Temple and Schur bounds for Fe₄ as a sulfide-bridged cubane

Sites 1, 3, 4 are Fe²⁺ (s = 2); site 2 is Fe³⁺ (s = 5/2). H = Σ J Sᵢ·Sⱼ over 6 bonds (model values, cm⁻¹):
J = 200 on 1–2
J = 180 on 2–4
J = 150 on 2–3
J = 50 on 1–3, 1–4, 3–4
Bound E(S), the lowest energy of total spin S, and find the ground state's spin.

Bounds are rounded outwards (lower ones down, upper ones up), and the squared elements w and the terms of Schur's sum are rounded up. Errors and differences come from the printed numbers.

With S(…) summing spins, H is H₀ = 50 S₁·S₄ + 50 S(1,4)·S₃ + 180 S(1,3,4)·S₂ plus V = 20 S₁·S₂ − 30 S₂·S₃. If S(1,4) and S(1,3,4) have spins a and b, H₀ has Kambe's levels ε = −65 b(b+1) + 90 S(S+1) − 1237.5. Piece by piece,
  20 S₁·S₂ ≥ −20×2×(5/2 + 1) = −140
  −30 S₂·S₃ ≥ −30×(5/2)×2 = −150
So V ≥ −140 − 150 = −290.

By Weyl, a sector's nth level is at least its nth ε − 290; ρ is this bound for n = 2. Its first Kambe state has ⟨H⟩ = η ≥ E, where each bond of V adds J × projection factors × the dot product of the groups it joins. V's squared elements w to other states follow from 6j symbols, and only nonzero ones are listed. Temple gives E ≥ η − Σw/(ρ − η) if η < ρ. The Schur complement gives E ≥ L if L < ρ and Σ w/(ε − 290 − L) ≤ η − L.

S = 7/2, 18 multiplets: (a, b) = (4, 6) at ε = −2550, (3, 5) at −1770, (4, 5) at −1770, (2, 4) at −1120, …
  η = −2550 + 20×(1/3)×(−35/2) − 30×(1/3)×(−35/2) = −7475/3, between −2491.667 and −2491.666, and ρ = −2060.
  To (3, 5) at −1770: w = 20²×455/264 < 689.4
  To (4, 5) at −1770: w = (20 + 2×30)²×455/792 < 3677
  Temple: E ≥ −2491.667 − 4366.4/431.666 ≥ −2501.79.
  Schur: L = −2501.56 works, as 689.4/441.56 + 3677/441.56 ≤ 1.562 + 8.328 = 9.89 ≤ 9.893.

S = 5/2, 18 multiplets: (a, b) = (3, 5) at ε = −2400, (4, 5) at −2400, (2, 4) at −1750, (3, 4) at −1750, …
  η = −2400 + 20×(3/10)×(−15) − 30×(2/5)×(−15) = −2310. The lowest ε is degenerate, so Weyl's E ≥ −2690 stands.

S = 3/2, 15 multiplets: (a, b) = (2, 4) at ε = −2200, (3, 4) at −2200, (4, 4) at −2200, (1, 3) at −1680, …
  η = −2200 + 20×(1/4)×(−25/2) − 30×(1/2)×(−25/2) = −2075. The lowest ε is degenerate, so Weyl's E ≥ −2490 stands.

Diagonalization certifies −2497.5423 ≤ E(7/2) ≤ −2497.5422. Errors from that upper end, relative to η − E ≈ −2491.666 + 2497.5422 = 5.8762, with Schur and Ritz keeping the lowest Kambe states exactly:
  Weyl: ≥ −2840 (5828%)
  Temple: ≥ −2501.79 (72%)
  1 state: ≥ −2501.56 (68%), ≤ −2491.666 (100%)
  3 states: ≥ −2497.563 (0.35%), ≤ −2497.463 (1.3%)
  6 states: ≥ −2497.5424 (<0.01%), ≤ −2497.5415 (0.012%)

For other spins Weyl gives E(1/2) ≥ −2240 from (1, 3), E(9/2) ≥ −2030 from (4, 6), E(11/2) ≥ −1040 from (4, 6), and no less for the rest. That leaves S = 5/2 and 7/2 open. With every sector diagonalized, E(7/2) ≤ −2497.5422 and any other spin has E ≥ −2402.871, so 7/2 is lowest, by at least 94.6712 cm⁻¹.